The bottom of a frustrated band on an infinite decorated chain of four sites per cell

The operator cᵢ† puts a particle on site i. H is the sum of h over all shifts of the site numbers by multiples of 4. Enclose the lowest one-particle energy E₀ for
  (a) h = (2c₁†c₂ + c₁†c₃ + c₂†c₃ + 2c₂†c₆ − c₃†c₄ − c₃†c₈ + h.c.) + 2c₁†c₁ + 2c₂†c₂ − c₄†c₄
  (b) h = (2c₁†c₂ − 2c₁†c₃ − c₂†c₃ − c₂†c₆ − c₃†c₄ − 2c₃†c₈ + h.c.) + 2c₄†c₄
  (c) h = (2c₁†c₂ + 2c₁†c₃ + 2c₂†c₃ + 2c₂†c₆ + 2c₃†c₄ + c₃†c₈ + h.c.) − c₁†c₁ − c₂†c₂ − c₃†c₃ + c₄†c₄
  (d) h = (−2c₁†c₂ − c₁†c₃ + c₂†c₃ − 2c₂†c₆ − c₃†c₄ − 2c₃†c₈ + h.c.) + c₁†c₁ − c₂†c₂ + c₃†c₃ + c₄†c₄

Bounds are rounded outwards (lower ones down, upper ones up). Percentages come from the rounded numbers as printed.

(a) For amplitudes that gain a phase z = exp(ik) per cell, H becomes
  [2, 2, 1, 0]
  [2, 2 + 2z + 2z⁻¹, 1, 0]
  [1, 1, 0, −1 − z]
  [0, 0, −1 − z⁻¹, −1]
Making every hopping negative can only lower E₀, as replacing ψ by |ψ| shows. The least ratio Hψ/ψ of any positive ψ is then a lower bound (Barta). With all hoppings negative and z = 1, (3, 6, 4, 3) goes to (−10, −22, −15, −11), so E₀ ≥ −15/4 = −3.75.

With the true signs, and x = cos k in [−1, 1], the leading minors of H + 3 are
  5
  20x + 21 ≥ 1, least at x = −1
  56x + 57 ≥ 1, least at x = −1
  −40x² + 30x + 72 ≥ 2, least at x = −1
The last is never negative and the others are positive, so by Sylvester's criterion E₀ ≥ −3. But det(H + 2.9) = −39.2x² + 21.176x + 59.2151 is −1.1609 at x = −1, so a level lies below −2.9.

Hence −3 ≤ E₀ ≤ −2.9, a gap of 2.7% of the upper bound's depth below the spectrum's mean (at 3/4). Numerically (uncertified) E₀ ≈ −2.9392, so the lower bound has 61% of the slack.

(b) Now H(z) is
  [0, 2, −2, 0]
  [2, −z − z⁻¹, −1, 0]
  [−2, −1, 0, −1 − 2z]
  [0, 0, −1 − 2z⁻¹, 2]
With all hoppings negative and z = 1, (6, 7, 6, 3) goes to (−26, −32, −28, −12), so E₀ ≥ −14/3 ≥ −4.67.

With the true signs, the leading minors of H + 3.4 are
  3.4
  −6.8x + 7.56 ≥ 0.76, least at x = 1
  −15.12x + 16.704 ≥ 1.584, least at x = 1
  27.2x² − 77.888x + 52.4016 ≥ 1.7136, least at x = 1
So E₀ ≥ −3.4. But det(H + 3.3) = 26.4x² − 67.594x + 41.0061 is −0.1879 at x = 1, so a level lies below −3.3.

Hence −3.4 ≤ E₀ ≤ −3.3, a gap of 2.6% of the upper bound's depth below the spectrum's mean (at 1/2). Numerically E₀ ≈ −3.3125, so the lower bound has 88% of the slack.

(c) Now H(z) is
  [−1, 2, 2, 0]
  [2, −1 + 2z + 2z⁻¹, 2, 0]
  [2, 2, −1, 2 + z]
  [0, 0, 2 + z⁻¹, 1]
With all hoppings negative and z = 1, (5, 9, 6, 3) goes to (−35, −67, −43, −15), so E₀ ≥ −67/9 ≥ −7.45.

With the true signs, the leading minors of H + 6.2 are
  5.2
  20.8x + 23.04 ≥ 2.24, least at x = −1
  92.16x + 94.208 ≥ 2.048, least at x = −1
  −83.2x² + 467.392x + 563.0976 ≥ 12.5056, least at x = −1
So E₀ ≥ −6.2. But det(H + 6.1) = −81.6x² + 435.044x + 510.8521 is −5.7919 at x = −1, so a level lies below −6.1.

Hence −6.2 ≤ E₀ ≤ −6.1, a gap of 1.8% of the upper bound's depth below the spectrum's mean (at −1/2). Numerically E₀ ≈ −6.1329, so the lower bound has 67% of the slack.

(d) Now H(z) is
  [1, −2, −1, 0]
  [−2, −1 − 2z − 2z⁻¹, 1, 0]
  [−1, 1, 1, −1 − 2z]
  [0, 0, −1 − 2z⁻¹, 1]
With all hoppings negative and z = 1, (1, 3, 1, 1) goes to (−6, −18, −6, −2), so E₀ ≥ −6.

With the true signs, the leading minors of H + 5.7 are
  6.7
  −26.8x + 27.49 ≥ 0.69, least at x = 1
  −175.56x + 176.783 ≥ 1.223, least at x = 1
  107.2x² − 1152.212x + 1046.9961 ≥ 1.9841, least at x = 1
So E₀ ≥ −5.7. But det(H + 5.6) = 105.6x² − 1097.024x + 968.9216 is −22.5024 at x = 1, so a level lies below −5.6.

Hence −5.7 ≤ E₀ ≤ −5.6, a gap of 1.6% of the upper bound's depth below the spectrum's mean (at 1/2). Numerically E₀ ≈ −5.6923, so the upper bound has 92% of the slack.